Ground state of 6 logarithmic charges on the half-line x > 0 beside 1 fixed charge

6 classical unit charges move on the half-line x > 0, with the pair energy −ln|x − x′|. Each also has the energy U(x) = (1/2)x − 2 ln|x|, from a uniform field and a charge 2 fixed at 0. Find the lowest energy E₀, and how close small clusters come to it from below.

Bounds are rounded outwards (lower ones down, upper ones up). Gaps come from the printed bounds.

With the order fixed, every term is convex, so the energy lies above its tangent plane and a stationary point is that sector's minimum. Following Stieltjes, let y = Π(x − x_i). The force on x_i from the other mobile charges is y″/(2y′), and must equal U′ = 1/2 − 2/x. So xy″ + (−x + 4)y′ vanishes at all 6 zeros of y, and is a multiple of y. The leading power fixes the factor as −6.

The operator acts as x ↦ −x + 4, x² ↦ −2x² + 10x, x³ ↦ −3x³ + 18x², x⁴ ↦ −4x⁴ + 28x³, x⁵ ↦ −5x⁵ + 40x⁴, x⁶ ↦ −6x⁶ + 54x⁵. Matching powers from the top, each coefficient is the one before times −54, −20, −28/3, −9/2, −2, −2/3, so y is proportional to the Laguerre polynomial x⁶ − 54x⁵ + 1080x⁴ − 10080x³ + 45360x² − 90720x + 60480, with zeros at 1.296, 3.094, 5.661, 9.167, 13.941, 20.84.

The energy needs only symmetric functions. The discriminant Π(x_i − x_j)² is 2³⁰·3²¹·5⁶·7³, while |y(0)| = 2⁶·3³·5·7 and Σx = 54. So
E₀ = 27 − 27 ln 2 − 16.5 ln 3 − 5 ln 5 − 3.5 ln 7,
which lies between −24.699952 and −24.699951.

Cluster bounds, for comparison. Averaging over all subsets of m charges, E is 30/(m(m − 1)) times the mean energy of a subset in the weaker field tU, with t = (m − 1)/5. The same equation gives a subset's minimum. The last column is the gap per pair, relative to the unit coupling.
m | t | polynomial | best positions | minimum | factor | lower bound | gap
2 | 1/5 | x² − 18x + 36 | 2.292, 15.708 | −2.22989 | 15 | −33.449 | 58%
3 | 2/5 | 2x³ − 54x² + 351x − 468 | 1.797, 7.255, 17.948 | −5.81288 | 5 | −29.065 | 29%
4 | 3/5 | x⁴ − 36x³ + 396x² − 1496x + 1496 | 1.551, 4.844, 10.337, 19.269 | −10.77436 | 5/2 | −26.936 | 15%
5 | 4/5 | 32x⁵ − 1440x⁴ + 22320x³ − 145080x² + 380835x − 304668 | 1.4, 3.731, 7.277, 12.421, 20.171 | −17.07786 | 3/2 | −25.617 | 6.1%